Symmetry sectors of spinless fermions on a graph of six sites and eleven bonds

The bonds ⟨ij⟩ are 1–2, 2–3, 2–4, 2–5, 2–6, 3–4, 3–5, 3–6, 4–5, 4–6, 5–6. N fermions have H = Σ [V nᵢnⱼ − t(cᵢ†cⱼ + cⱼ†cᵢ)]. Enclose the lowest eigenvalue E₀, and find its symmetry, for
  (a) N = 2; t = 1; V = −4 on 1–2, 2–3, 2–4, 2–5, 2–6 and 3 elsewhere
  (b) N = 2; t = 1; V = 4
  (c) N = 2; t = −1 on 1–2 and 3 elsewhere; V = 4 on 1–2, 6 on 2–3, 2–4, 2–5, 2–6 and 2 elsewhere
  (d) N = 2; t = −2; V = 1

Bounds are rounded outwards (lower ones down, upper ones up).

(a) Label each site by its occupation, and order the creation operators by site. A symmetry relabels them, and reordering gives a sign. Split the 15 states by their signs under the site swap (3 4)(5 6) and the site swap (3 5)(4 6). In a sector, the amplitudes of a few configurations fix the rest, and each row below gives Hψ at one of them.

Sector (+ +), on 110000, 101000, 011000: [[−4, −4, 0], [−1, −3, −1], [0, −1, −7]]. Its characteristic polynomial is x³ + 14x² + 56x + 52. At x = −7.33 − u, it is −(u³ + 7.99u² + 11.9467u + 0.108…), which has no zero for u ≥ 0, and at x = −7.32 it has the other sign, about 0.010. So the lowest root lies between −7.33 and −7.32.

Sector (+ −), on 101000, 011000, 001010, 001001: [[1, −1, 0, 0], [−1, −3, 1, 1], [0, 2, 3, −2], [0, 2, −2, 3]]. Each diagonal entry, less the sizes of the rest of its row, gives the start of a Gershgorin disc: 0, −6, −1, −1. So no level is below −6.

Sector (− +), on 101000, 011000, 001100, 001001: [[1, −1, 0, 0], [−1, −3, 1, 1], [0, 2, 3, −2], [0, 2, −2, 3]]. Gershgorin's discs start at 0, −6, −1, −1. So no level is below −6.

Sector (− −), on 101000, 011000, 001100, 001010: [[1, −1, 0, 0], [−1, −3, 1, 1], [0, 2, 3, −2], [0, 2, −2, 3]]. Gershgorin's discs start at 0, −6, −1, −1. So no level is below −6.

So −7.33 ≤ E₀ ≤ −7.32, in sector (+ +). Every level of the other sectors is at least 1.32 higher.

(b) Split the 15 states by their signs under the site swap (3 4)(5 6) and the site swap (3 5)(4 6).

Sector (+ +), on 110000, 101000, 011000: [[4, −4, 0], [−1, −3, −1], [0, −1, 1]]. Its polynomial is x³ − 2x² − 16x + 20. At x = −3.73 − u, it is −(u³ + 13.19u² + 40.6587u + 0.0409…), and at x = −3.72 it is about 0.36. So the lowest root lies between −3.73 and −3.72.

Sector (+ −), on 101000, 011000, 001010, 001001: [[1, −1, 0, 0], [−1, 5, 1, 1], [0, 2, 4, −2], [0, 2, −2, 4]]. Gershgorin's discs start at 0, 2, 0, 0. So no level is below 0.

Sector (− +), on 101000, 011000, 001100, 001001: [[1, −1, 0, 0], [−1, 5, 1, 1], [0, 2, 4, −2], [0, 2, −2, 4]]. Gershgorin's discs start at 0, 2, 0, 0. So no level is below 0.

Sector (− −), on 101000, 011000, 001100, 001010: [[1, −1, 0, 0], [−1, 5, 1, 1], [0, 2, 4, −2], [0, 2, −2, 4]]. Gershgorin's discs start at 0, 2, 0, 0. So no level is below 0.

So −3.73 ≤ E₀ ≤ −3.72, in sector (+ +). Every level of the other sectors is at least 3.72 higher.

(c) Split the 15 states by their signs under the site swap (3 4)(5 6) and the site swap (3 5)(4 6).

Sector (+ +), on 110000, 101000, 011000: [[4, −12, 0], [−3, −9, 1], [0, 1, −3]]. Its polynomial is x³ + 8x² − 58x − 212. At x = −11.45 − u, it is −(u³ + 26.35u² + 152.1075u + 0.203…), and at x = −11.44 it is about 1.31. So the lowest root lies between −11.45 and −11.44.

Sector (+ −), on 101000, 011000, 001010, 001001: [[3, 1, 0, 0], [1, 9, 3, 3], [0, 6, 2, −6], [0, 6, −6, 2]]. Gershgorin's discs start at 2, 2, −10, −10. So no level is below −10.

Sector (− +), on 101000, 011000, 001100, 001001: [[3, 1, 0, 0], [1, 9, 3, 3], [0, 6, 2, −6], [0, 6, −6, 2]]. Gershgorin's discs start at 2, 2, −10, −10. So no level is below −10.

Sector (− −), on 101000, 011000, 001100, 001010: [[3, 1, 0, 0], [1, 9, 3, 3], [0, 6, 2, −6], [0, 6, −6, 2]]. Gershgorin's discs start at 2, 2, −10, −10. So no level is below −10.

So −11.45 ≤ E₀ ≤ −11.44, in sector (+ +). Every level of the other sectors is at least 1.44 higher.

(d) Split the 15 states by their signs under the site swap (3 4)(5 6) and the site swap (3 5)(4 6).

Sector (+ +), on 110000, 101000, 011000: [[1, 8, 0], [2, 6, 2], [0, 2, 7]]. Its polynomial is x³ − 14x² + 35x + 74. At x = −1.4 − u, it is −(u³ + 18.2u² + 80.08u + 5.184), and at x = −1.3 it is 2.643. So the lowest root lies between −1.4 and −1.3.

Sector (+ −), on 101000, 011000, 001010, 001001: [[−2, 2, 0, 0], [2, −1, −2, −2], [0, −4, 1, 4], [0, −4, 4, 1]]. Its polynomial is x⁴ + x³ − 39x² − 121x − 66 = (x + 3)(x³ − 2x² − 33x − 22). At x = −4.39 − u, x³ − 2x² − 33x − 22 is −(u³ + 15.17u² + 42.3763u + 0.278…), and at x = −4.38 it is about 0.14. The factor x + 3 vanishes at −3. So the lowest root lies between −4.39 and −4.38.

Sector (− +), on 101000, 011000, 001100, 001001: [[−2, 2, 0, 0], [2, −1, −2, −2], [0, −4, 1, 4], [0, −4, 4, 1]]. Its polynomial is that of (+ −).

Sector (− −), on 101000, 011000, 001100, 001010: [[−2, 2, 0, 0], [2, −1, −2, −2], [0, −4, 1, 4], [0, −4, 4, 1]]. Its polynomial is that of (+ −).

So −4.39 ≤ E₀ ≤ −4.38, in sectors (+ −), (− +) and (− −). Every level of the other sector is at least 2.98 higher. A bound from the fully symmetric sector alone would have been false.